Casimir bounds for Cr₄ as a square with coupled diagonals

All 4 sites are Cr³⁺ (s = 3/2). H = Σ J Sᵢ·Sⱼ over 6 bonds (model values, cm⁻¹):
J = 12 on 1–2, 1–4, 2–3, 3–4
J = 6 on 1–3, 2–4
Bound E₀, the lowest of its 256 energies, by splitting H into solvable pieces.

Bounds are rounded outwards (lower ones down, upper ones up). Gaps come from the printed bounds.

If H is a sum of pieces, E₀ is at least the sum of their lowest eigenvalues. S(A) sums the spins on the sites A, so S(A)² = Σ s(s+1) + 2Σ Sᵢ·Sⱼ. Two such spins of sizes a and b, coupled to c (written a ⊗ b → c), have S(A)·S(B) = [c(c+1) − a(a+1) − b(b+1)]/2. Images are under the 8 symmetries generated by (2 4) and (1 2)(3 4).

Minimizing each bond, E₀ ≥ −4×12×(3/2)×(3/2 + 1) − 2×6×(3/2)×(3/2 + 1) = −225. That would need S₁·S(2,3,4) = −3×3.75 = −11.25, below its minimum −8.25.

A star is a site with some of its neighbours. A linear program shares the couplings among stars:
  3 S₁·S(2,3,4) ≥ −3×(3/2)×(9/2 + 1) = −24.75; likewise S₂·S(1,3,4), S₃·S(1,2,4) and S₄·S(1,2,3)
  3 S₁·S(2,4) ≥ −3×(3/2)×(3 + 1) = −18; likewise S₂·S(1,3), S₃·S(2,4) and S₄·S(1,3)
Pairs in several pieces get their full J: 4×3 = 12 on 1–2; 2×3 = 6 on 1–3 (and pairs equivalent by symmetry). So E₀ ≥ −4×24.75 − 4×18 = −171. No weights do better: ⟨Sᵢ·Sⱼ⟩ = −3 on 1–2, 1–4, 2–3, 3–4; −2.25 on 1–3, 2–4 obeys all such inequalities at this energy. But it makes S(1,2,3,4)² = 15 + 2×(−4×3 − 2×2.25) = −18, below its minimum 0.

Adding triangles and tetrahedra:
  3 S(1,2,3,4)² ≥ 0
  3 S₁·S(2,4) ≥ −3×(3/2)×(3 + 1) = −18; likewise S₂·S(1,3), S₃·S(2,4) and S₄·S(1,3)
Pairs in several pieces get their full J: 6 + 2×3 = 12 on 1–2 (and pairs equivalent by symmetry). Subtract the squares' s(s+1) terms, 12×3.75 = 45. So E₀ ≥ −4×18 − 45 = −117.

Any state's mean energy bounds E₀ from above. A collinear state with 2, 4 down frustrates 1–3, 2–4 and gives −4×27 + 2×13.5 = −81. In a coupled state Sᵢ acts as gᵢS(A) (projection theorem), with g = 1 at first. Joining A to B adds the energy K times the product S(A)·S(B), where K = Σ J gᵢgⱼ over the bonds between them:
  Align S(1,3) to 3: g = 1/2, inner bonds 6×2.25 = 13.5.
  Align S(2,4) to 3: g = 1/2, inner bonds 6×2.25 = 13.5.
  S(1,3) with S(2,4), 3 ⊗ 3 → 0: product (0 − 12 − 12)/2 = −12, K = 4×12×(1/2)×(1/2) = 12, energy −144.
So E₀ ≤ 2×13.5 − 144 = −117, with S = 0.

method | certified E₀ | relative gap to −117.00
6 bonds | ≥ −225.00 | 92%
+ 16 stars | ≥ −171.00 | 46%
+ 5 triangles and tetrahedra | ≥ −117.00 | 0
SDP, ⟨O†O⟩ ≥ 0 for O linear in the spins (2 moments, <0.1 s) | ≥ −135.01 | 15%
SDP, O quadratic (8 moments, <0.1 s) | ≥ −117.0001 | <0.001%
collinear | ≤ −81.00 | 31%
coupled | ≤ −117.00 | 0

The bounds meet: E₀ = −117 cm⁻¹ exactly, and the coupled state minimizes every piece of the last split at once.